XY square pyramid of five spins with a mode that stretches two bonds

With Pauli matrices X, Y, Z, and no cut-off on the quanta, whose energy is the unit,
H = h + a†a + gV(a + a†), g = 0.2,
h = 0.5(X₁ + X₂ + X₃ + X₄ + X₅) + 0.25(X₁X₂ + Y₁Y₂ + X₁X₃ + Y₁Y₃ + X₁X₄ + Y₁Y₄ + X₁X₅ + Y₁Y₅ + X₂X₃ + Y₂Y₃ + X₂X₅ + Y₂Y₅ + X₃X₄ + Y₃Y₄ + X₄X₅ + Y₄Y₅),
V = X₁X₃ + Y₁Y₃ + X₂X₅ + Y₂Y₅.
Enclose the lowest energy E.

Bounds are rounded outwards (lower ones down, upper ones up). Gaps come from the printed numbers.

h has the lowest level −1.941. With |A|² = A†A, dropping |a + gV|² leaves h − 0.04V² ≥ −2.365, where
V² = 4 − 2(Z₁Z₃ + Z₂Z₅) + 2(X₁X₂X₃X₅ + X₁Y₂X₃Y₅ + Y₁X₂Y₃X₅ + Y₁Y₂Y₃Y₅).
The bound ignores the commutators
C = [h, V] = i(Y₁Z₃ + Z₁Y₃ + Y₂Z₅ + Z₂Y₅) − 0.5i(X₁Y₂Z₃ − Y₁X₂Z₃ − Z₁X₂Y₃ + Z₁Y₂X₃ − X₁Y₂Z₅ − X₁Z₂Y₅ + Y₁X₂Z₅ + Y₁Z₂X₅ + X₁Z₃Y₄ − Y₁Z₃X₄ + Z₁X₃Y₄ − Z₁Y₃X₄ + Z₁X₃Y₅ − Z₁Y₃X₅ − Z₂X₃Y₅ + Z₂Y₃X₅ + X₂Y₄Z₅ − Y₂X₄Z₅),
D = [V, C] = −2(X₁ + X₂ + X₃ + X₅) − 2(X₁X₂ + Y₁Y₂ + X₁X₅ + Y₁Y₅ + X₂X₃ + Y₂Y₃) − X₁X₄ − Y₁Y₄ − X₃X₄ − Y₃Y₄ − X₄X₅ − Y₄Y₅ + 2(X₁Z₂Z₃X₅ + Y₁Z₂Z₃Y₅ + Z₁X₂X₃Z₅ + Z₁Y₂Y₃Z₅ + Z₁Z₂X₃X₅ + Z₁Z₂Y₃Y₅),
C†C = 8.5 + 2(X₁ + X₂) + X₃ + X₅ + 3X₄ − 2(Z₁Z₂ + Z₃Z₅) + 3.5X₁X₃ + 1.5Y₁Y₃ + 0.5(X₁X₄ + Y₁Y₄ − Z₁Z₄ − Z₁Z₅ − Z₂Z₃ − Z₂Z₄ − Z₃Z₄ + X₄X₅ + Y₄Y₅) + X₂X₄ + Y₂Y₄ + Y₂Y₅ + 3X₂X₅ + 2(X₁X₂X₃ + X₁X₂X₅ + X₁X₃X₄) + X₁Y₂Y₃ + Y₁Y₂X₃ − Z₁Z₂X₃ + Y₁X₂Y₅ + Y₁Y₂X₅ − Z₁Z₂X₅ + X₁Y₃Y₄ + Y₁X₃Y₄ + X₁X₃X₅ + X₁Y₃Y₅ − X₁Z₃Z₅ − Z₁X₃Z₅ + X₂X₃X₅ + X₂Y₃Y₅ − X₂Z₃Z₅ − Z₂Z₃X₅ + X₂X₄X₅ + Y₂Y₄X₅ + X₁X₂X₃X₄ + Y₁Y₂Y₃Y₄ − X₁Z₂X₃Z₅ − Y₁Z₂Y₃Z₅ − Z₁X₂Z₃X₅ − Z₁Y₂Z₃Y₅ + 0.5(X₁X₂Y₃Y₄ + X₁Y₂Y₃X₄ + Y₁X₂X₃Y₄ + Y₁Y₂X₃X₄ + X₁X₂Z₃Z₅ + X₁Y₂Y₃X₅ + Y₁X₂X₃Y₅ + Z₁X₂X₃Z₅ + X₁X₂X₄X₅ + X₁Y₂Y₄X₅ + Y₁X₂X₄Y₅ + Y₁Y₂Y₄Y₅ − Z₁Z₂X₄X₅ − Z₁Z₂Y₄Y₅ + X₁X₃X₄X₅ + X₁Y₃X₄Y₅ − X₁Z₃X₄Z₅ + Y₁X₃Y₄X₅ + Y₁Y₃Y₄Y₅ − Y₁Z₃Y₄Z₅ − Z₁X₃X₄Z₅ − Z₁Y₃Y₄Z₅ + X₂X₃X₄X₅ + X₂Y₃X₄Y₅ − X₂Z₃X₄Z₅ + Y₂X₃Y₄X₅ + Y₂Y₃Y₄Y₅ − Y₂Z₃Y₄Z₅ − Z₂Z₃X₄X₅ − Z₂Z₃Y₄Y₅) + 2.5(X₁X₂X₃X₅ + Y₁Y₂Y₃Y₅ + Y₁Y₂Z₃Z₅ + Z₁Y₂Y₃Z₅) + 2(X₁X₂Y₃Y₅ + Y₁Y₂X₃X₅ + Y₁Z₂Z₃Y₅ + Z₁Z₂Y₃Y₅ + Z₁Z₂Z₃Z₅) − X₁Y₂Z₃Y₄Z₅ − X₁Z₂Z₃Y₄Y₅ − Y₁X₂Z₃Y₄Z₅ + Y₁Z₂Z₃X₄Y₅ − Z₁X₂Y₃Y₄Z₅ − Z₁Y₂X₃Y₄Z₅ − Z₁Z₂X₃Y₄Y₅ + Z₁Z₂Y₃X₄Y₅ + 2(Y₁Y₂Z₃X₄Z₅ + Z₁Y₂Y₃X₄Z₅).

Eigenstates have ⟨[H, Va]⟩ = ⟨(C − V)a − gV²⟩ = 0. Adding cg times this and its adjoint turns the square into |a + g(1 − c)V − gcC|², and leaves h − g²[(1 + c²)V² − c(1 − c)D + c²C†C]. Its lowest level, a lower bound on E for any c, is at least −2.360 at c = 0.03, −2.357 at 0.05, −2.354 at 0.1, −2.355 at 0.15 and −2.361 at 0.2 (near the best of eleven values tried, 10 ms in all). For c = 0.1 the operator is
h − 0.0404V² + 0.0036D − 0.0004C†C.

The adiabatic bound works with the coordinate q = (a + a†)/2 instead. The zero-point energy of an oscillator of frequency κ gives a†a ≥ (1 − κ²)q² − (1 − κ)/2, and what is left can be minimized at each q. The lowest level of h + 0.4qV is concave in q, so it lies above its chords, and its slope is at most 1.6 in size. At q = −1, −0.8, …, 1 it is at least −2.252, −2.092, −1.977, −1.911, −1.894, −1.941, −2.123, −2.374, −2.65, −2.941, −3.239. With κ = 0.35 the worst piece is −1.749 − 1.49q + 0.8775q² − 0.325, at q ≈ 0.849, so E ≥ −2.707. A finer and wider grid gives −2.706 at κ = 0.35, and a coherent state at q = 0.75 gives E ≤ −2.303.

Ritz gives −2.188 with 1 quantum, −2.289 with 2, −2.3245 with 4 and −2.3257304 with 8. From below, E ≥ x if every 32×32 pivot Fₙ = h + n − x − (n + 1)g²VFₙ₊₁⁻¹V is positive, where a completed square shows Fₙ ≥ n/2 for large n. With that and Ritz at 16 quanta, E is in [−2.3257306, −2.3257305] (50 ms). Relative to the shift from h's level (≈ 0.385) the gaps are 10% (square), 7.3% (commutator) and 99% (adiabatic).

uncertified means | h | V² | D | C†C
lowest level at c = 0 | −1.83 | 13.26 | 5.17 | 3.55
at c = 0.1 | −1.83 | 13.47 | 4.76 | 3.35
Ritz state, with ⟨a†a⟩ ≈ 0.51 | −1.79 | 13.78 | 3.81 | 3.35

As g varies, with the lower bounds on the left:
g | square | commutator (c) | adiabatic (κ) | E | coherent state
0.05 | −1.955 | −1.953 (0.15) | −2.047 (0.88) | [−1.951, −1.950] | −1.946
0.1 | −2.011 | −2.006 (0.15) | −2.211 (0.7) | [−1.997, −1.996] | −1.979
0.15 | −2.145 | −2.135 (0.15) | −2.427 (0.5) | [−2.115, −2.114] | −2.089
0.2 | −2.365 | −2.354 (0.1) | −2.706 (0.35) | [−2.326, −2.325] | −2.303
0.3 | −3.078 | −3.070 (0.05) | −3.489 (0.15) | [−3.042, −3.041] | −3.031
0.4 | −4.149 | −4.143 (0.05) | −4.594 (0.1) | [−4.123, −4.122] | −4.117